BN¹⁰⁺ at a bond length of 0.35: a two-sided bound from Temple's inequality, with a James–Coolidge function

Electrons 1 and 2 move around two fixed nuclei on the z axis: A, of charge 7, at z = −0.175, and B, of charge 5, at z = 0.175. Electron 1's distances from them are a₁ and b₁, electron 2's are a₂ and b₂, u is the distance between the electrons, and ∇ acts on the coordinates of both. E is the ground-state energy. In atomic units, without the constant Coulomb energy between A and B,
  H = −∇²/2 + V, with V = −7/a₁ − 7/a₂ − 5/b₁ − 5/b₂ + 1/u.
The task is to bound E from both sides, without a basis set. Proved bounds are rounded outwards at each step, starting from unrounded values, and the window comes from the printed bounds.

Use the prolate spheroidal coordinates λ₁ = (a₁ + b₁)/0.35 and μ₁ = (a₁ − b₁)/0.35, let p₁ = λ₁² − μ₁², and likewise for electron 2, so that V = 1/u − 480λ₁/(7p₁) − 480λ₂/(7p₂) + 80μ₁/(7p₁) + 80μ₂/(7p₂). The ground state is unique and positive, so it is a function of λ₁, μ₁, λ₂, μ₂ and u that is symmetric in 1 and 2. With Δ = ∇²,
  |∇λ₁|² = 1600(λ₁² − 1)/(49p₁), |∇μ₁|² = 1600(1 − μ₁²)/(49p₁), |∇u|² = 2, Δλ₁ = 3200λ₁/(49p₁), Δμ₁ = −3200μ₁/(49p₁), Δu = 4/u,
  ∇λ₁·∇u = (λ₁(p₁ − λ₂² − μ₂² + 1600u²/49) + 2λ₂μ₁μ₂)/(2up₁),
  ∇μ₁·∇u = −(μ₁(−p₁ − λ₂² − μ₂² + 1600u²/49) + 2λ₁λ₂μ₂)/(2up₁),
and likewise with 1 and 2 exchanged. The other products of gradients are 0.

Let E₁ be the next level among states of this form. On these states (H − E)(H − E₁) ≥ 0, as no level lies between. For a trial state with mean ⟨H⟩ < E₁ and variance σ² = ⟨H²⟩ − ⟨H⟩², that gives
  ⟨H⟩ − σ²/(E₁ − ⟨H⟩) ≤ E ≤ ⟨H⟩ (Temple's inequality).
E₁ may be replaced by a proved lower bound that is still above ⟨H⟩, but not by a variational estimate, which is too high. So first bound E₁ from below.

Leaving out the repulsion can only lower each level, and leaves sums of two orbital energies. The two orbitals have opposite angular momenta about the axis, and a larger angular momentum costs more. The lowest such state of this form is 1σ², and every other is at least as high as 1σ2σ or 1π².

To bound the orbital energies from below, let T = (k² − ∇²)/2 for one electron, and let −U be its attraction to the nuclei. By the Birman–Schwinger principle, it has as many levels below −k²/2 as kT⁻¹U has eigenvalues above k. For one nucleus of charge Z, that operator's eigenvalues are Z/n, and its eigenfunctions are the Sturmians of shell n, which are hydrogen-like orbitals that all have the exponent k. Keep the shells n ≤ N on each nucleus, and raise its other eigenvalues to Z/(N + 1). The result is the constant 12/(N + 1) plus an operator of finite rank, whose eigenvalues come from the Sturmians' overlaps, such as (1 + kR) exp(−kR) for two 1s Sturmians a distance R apart. Solving for k, separately for each parity in x and y, gives these lower bounds:
  orbital | N = 1 | N = 2 | N = 3
  1σ | −46.73 | −41.96 | −40.98
  2σ | −33.44 | −26.29 | −24.72
  1π | −18.01 | −15.75 | −15.46
Those for N = 3 were verified in interval arithmetic. They give −65.70 for 1σ2σ and −30.92 for 1π², which proves E₁ ≥ −65.7.

Now take ψ = P exp(−S), with P a polynomial and S = α(λ₁ + λ₂) + β(μ₁ + μ₂). Then
  Hψ = (WP + ∇S·∇P − ΔP/2) exp(−S), with W = V + ΔS/2 − |∇S|²/2.
If every term of P has a factor 1 + u/2 or u², the pole 1/u cancels. The variance is the mean square of Hψ/ψ − ⟨H⟩, the deviation of the local energy. The tables of regions show where that is large, but do not steer the search. Each round screens the unused terms in a fixed list of 46, with rough integrals and exponents. It shortlists the three that look best and, at random, up to three that look poorer, optimizes these more accurately, and keeps whichever gives the least σ². From round 4 on, it also keeps the runner-up, not counting near-ties, if that cuts σ² by a further 12% or so. For each state that is kept, P is optimized again after S is rounded. These rounds are only computed, and the last state is then treated rigorously.

Start with S = 1.4(λ₁ + λ₂) + μ₁ + μ₂ and P = 1 + u/2.
Then ⟨H⟩ ≈ −74.53 and σ² ≈ 75. Temple's correction is about 75/8.8 ≈ 8.5.

Round 1. Of five regions, which may overlap, these have the largest shares of the variance:
  region | probability | share of σ² | mean deviation there
  an electron within 0.05 of a nucleus | 7% | 47% | −4
  an electron over 0.3 from both nuclei | 28% | 16% | 1
  μ₁μ₂ < −0.4 | 4% | 46% | −18
With the parameters that minimize σ² for each shortlisted term:
  term | its coefficient | ⟨H⟩ | σ²
  λ₁λ₂(1 + u/2) | no gain (meaning under about 1%)
  (1 + u/2)(μ₁² + μ₂²) | 0.48 | −76.29 | 9.80
  (1 + u/2)(λ₁μ₂² + λ₂μ₁²) | 0.23 | −76.17 | 30.8
  (1 + u/2)(λ₁μ₁² + λ₂μ₂²) | 0.39 | −76.03 | 36.1
  (1 + u/2)(λ₁μ₂ + λ₂μ₁) | no gain
  u²(λ₁μ₂ + λ₂μ₁) | 0.094 | −74.33 | 72.6
Keep (1 + u/2)(μ₁² + μ₂²). Rounded, S = 1.44(λ₁ + λ₂) + 0.43(μ₁ + μ₂) and P = (1 + u/2)(1 + 0.5(μ₁² + μ₂²)).
Then ⟨H⟩ ≈ −76.29 and σ² ≈ 10. Temple's correction is about 10/11 ≈ 0.91.

Round 2. Of five regions, which may overlap, these have the largest shares of the variance:
  region | probability | share of σ² | mean deviation there
  u < 0.2 | 19% | 33% | −2.0
  an electron within 0.05 of a nucleus | 6% | 37% | within ±0.5
  μ₁μ₂ < −0.4 | 11% | 22% | −0.5
With the parameters that minimize σ² for each shortlisted term:
  term | its coefficient | ⟨H⟩ | σ²
  (1 + u/2)(λ₁μ₁² + λ₂μ₂²) | −0.057 | −76.28 | 9.39
  (1 + u/2)(μ₁³ + μ₂³) | 0.075 | −76.31 | 7.51
  (1 + u/2)(μ₁²μ₂ + μ₁μ₂²) | −0.077 | −76.31 | 8.23
  u²(μ₁³ + μ₂³) | 0.36 | −76.31 | 7.84
Keep (1 + u/2)(μ₁³ + μ₂³). Rounded, S = 1.44(λ₁ + λ₂) + 0.5(μ₁ + μ₂) and P = (1 + u/2)(1 + 0.5(μ₁² + μ₂²) + 0.08(μ₁³ + μ₂³)).
Then ⟨H⟩ ≈ −76.31 and σ² ≈ 7.5. Temple's correction is about 7.5/11 ≈ 0.68.

Round 3. Of five regions, which may overlap, these have the largest shares of the variance:
  region | probability | share of σ² | mean deviation there
  u < 0.2 | 20% | 39% | −1.5
  an electron within 0.05 of a nucleus | 6% | 36% | −1
  μ₁μ₂ > 0.4 | 18% | 33% | −0.5
With the parameters that minimize σ² for each shortlisted term:
  term | its coefficient | ⟨H⟩ | σ²
  u² | −0.44 | −76.33 | 6.17
  (1 + u/2)(μ₁²μ₂ + μ₁μ₂²) | −0.055 | −76.32 | 6.67
  u²(λ₁ + λ₂) | −0.080 | −76.33 | 6.57
  u²(λ₁μ₁² + λ₂μ₂²) | −0.14 | −76.32 | 6.94
Keep u². Rounded, S = 1.42(λ₁ + λ₂) + 0.5(μ₁ + μ₂) and P = (1 + u/2)(1 + 0.5(μ₁² + μ₂²) + 0.07(μ₁³ + μ₂³)) − 0.5u².
Then ⟨H⟩ ≈ −76.33 and σ² ≈ 6.2. Temple's correction is about 6.2/11 ≈ 0.56.

Round 4. Of five regions, which may overlap, these have the largest shares of the variance:
  region | probability | share of σ² | mean deviation there
  u < 0.2 | 21% | 34% | −0.4
  an electron within 0.05 of a nucleus | 7% | 43% | within ±0.5
  μ₁μ₂ > 0.4 | 20% | 32% | 0.3
With the parameters that minimize σ² for each shortlisted term:
  term | its coefficient | ⟨H⟩ | σ²
  (1 + u/2)(μ₁²μ₂ + μ₁μ₂²) | −0.051 | −76.33 | 5.45
  u³(μ₁²μ₂ + μ₁μ₂²) | no gain
  (1 + u/2)(λ₁μ₁² + λ₂μ₂²) | −0.059 | −76.33 | 5.64
One more, within 2% of the best, is left out of the table.
Keep (1 + u/2)(μ₁²μ₂ + μ₁μ₂²). Rounded, S = 1.42(λ₁ + λ₂) + 0.48(μ₁ + μ₂) and P = (1 + u/2)(1 + 0.5(μ₁² + μ₂²) + 0.06(μ₁³ + μ₂³) − 0.05(μ₁²μ₂ + μ₁μ₂²)) − 0.4u².
Then ⟨H⟩ ≈ −76.33 and σ² ≈ 5.6. Temple's correction is about 5.6/11 ≈ 0.51.

Round 5. Of five regions, which may overlap, these have the largest shares of the variance:
  region | probability | share of σ² | mean deviation there
  u < 0.2 | 21% | 32% | −0.5
  an electron within 0.05 of a nucleus | 7% | 40% | within ±0.5
  μ₁μ₂ > 0.4 | 20% | 28% | 0.8
With the parameters that minimize σ² for each shortlisted term:
  term | its coefficient | ⟨H⟩ | σ²
  (1 + u/2)(λ₁²μ₂ + λ₂²μ₁) | no gain
  u²(λ₁μ₁ + λ₂μ₂) | no gain
  μ₁μ₂u² | −0.52 | −76.34 | 4.70
  u³(λ₁μ₁ + λ₂μ₂) | no gain
  (1 + u/2)(λ₁μ₁² + λ₂μ₂²) | −0.052 | −76.34 | 5.04
  μ₁μ₂(1 + u/2) | −0.090 | −76.34 | 5.00
Keep μ₁μ₂u². Rounded, S = 1.42(λ₁ + λ₂) + 0.48(μ₁ + μ₂) and P = (1 + u/2)(1 + 0.47(μ₁² + μ₂²) + 0.06(μ₁³ + μ₂³) − 0.05(μ₁²μ₂ + μ₁μ₂²)) − 0.5u² − 0.5μ₁μ₂u².
Then ⟨H⟩ ≈ −76.34 and σ² ≈ 4.7. Temple's correction is about 4.7/11 ≈ 0.43.

Round 6. With the parameters that minimize σ² for each shortlisted term:
  term | its coefficient | ⟨H⟩ | σ²
  u²(λ₁μ₂ + λ₂μ₁) | no gain
  (1 + u/2)(λ₁μ₁² + λ₂μ₂²) | −0.051 | −76.34 | 4.31
  (1 + u/2)(λ₁ + λ₂) | 0.13 | −76.34 | 4.17
  (1 + u/2)(λ₁²μ₁ + λ₂²μ₂) | no gain
  (1 + u/2)(λ₁λ₂μ₁ + λ₁λ₂μ₂) | −0.0083 | −76.34 | 4.60
One more, within 2% of the best, is left out of the table.
Keep (1 + u/2)(λ₁ + λ₂). Rounded, S = 1.49(λ₁ + λ₂) + 0.48(μ₁ + μ₂) and P = (1 + u/2)(1 + 0.64(μ₁² + μ₂²) + 0.08(μ₁³ + μ₂³) − 0.07(μ₁²μ₂ + μ₁μ₂²) + 0.14(λ₁ + λ₂)) − 0.8u² − 0.9μ₁μ₂u².
Then ⟨H⟩ ≈ −76.34 and σ² ≈ 4.2. Temple's correction is about 4.2/11 ≈ 0.38.

Round 7. Of five regions, which may overlap, these have the largest shares of the variance:
  region | probability | share of σ² | mean deviation there
  u < 0.2 | 21% | 38% | 0.1
  an electron within 0.05 of a nucleus | 6% | 43% | −1
  μ₁μ₂ > 0.4 | 19% | 35% | 0.2
With the parameters that minimize σ² for each shortlisted term:
  term | its coefficient | ⟨H⟩ | σ²
  u²(λ₁²μ₂ + λ₂²μ₁) | −0.016 | −76.34 | 4.10
  (1 + u/2)(λ₁² + λ₂²) | −0.014 | −76.34 | 4.09
  (1 + u/2)(λ₁μ₂² + λ₂μ₁²) | 0.086 | −76.35 | 3.76
  (1 + u/2)(λ₁μ₂ + λ₂μ₁) | −0.045 | −76.35 | 3.84
  u³(λ₁μ₁ + λ₂μ₂) | no gain
One more, within 2% of the best, is left out of the table.
Keep (1 + u/2)(λ₁μ₂² + λ₂μ₁²). Rounded, S = 1.55(λ₁ + λ₂) + 0.48(μ₁ + μ₂) and P = (1 + u/2)(1 + 0.7(μ₁² + μ₂²) + 0.1(μ₁³ + μ₂³) − 0.08(μ₁²μ₂ + μ₁μ₂²) + 0.3(λ₁ + λ₂) + 0.08(λ₁μ₂² + λ₂μ₁²)) − u² − 1.3μ₁μ₂u².
Then ⟨H⟩ ≈ −76.35 and σ² ≈ 3.8. Temple's correction is about 3.8/11 ≈ 0.35.

Round 8. With the parameters that minimize σ² for each shortlisted term:
  term | its coefficient | ⟨H⟩ | σ²
  (1 + u/2)(λ₁λ₂μ₁ + λ₁λ₂μ₂) | −0.029 | −76.34 | 3.58
  u²(λ₁μ₁μ₂ + λ₂μ₁μ₂) | 0.45 | −76.35 | 3.46
  μ₁μ₂(1 + u/2) | −0.10 | −76.35 | 3.60
  u⁴ | no gain
Keep u²(λ₁μ₁μ₂ + λ₂μ₁μ₂). Rounded, S = 1.54(λ₁ + λ₂) + 0.48(μ₁ + μ₂) and P = (1 + u/2)(1 + 0.66(μ₁² + μ₂²) + 0.1(μ₁³ + μ₂³) − 0.08(μ₁²μ₂ + μ₁μ₂²) + 0.27(λ₁ + λ₂) + 0.08(λ₁μ₂² + λ₂μ₁²)) − u² − 3μ₁μ₂u² + 0.45u²(λ₁μ₁μ₂ + λ₂μ₁μ₂).
Then ⟨H⟩ ≈ −76.35 and σ² ≈ 3.5. Temple's correction is about 3.5/11 ≈ 0.32.
In one more round, the best shortlisted term cuts σ² by less than 4%, so stop here.

For the last state kept, Neumann's expansion of 1/u reduces the integrals to one dimension, where they were enclosed in interval arithmetic. One term of (Hψ)² has a factor 1/u², which that expansion can't treat. It is the square of a vector's component along the line between the electrons, and where they are close it was bounded by the whole vector's square, which adds a little to the variance. The result is ⟨H⟩ ≈ −76.3485 and σ² ≤ 3.53. Temple's correction is at most 3.53/10.6 ≤ 0.334, which proves −76.683 ≤ E ≤ −76.348, a window of 0.34.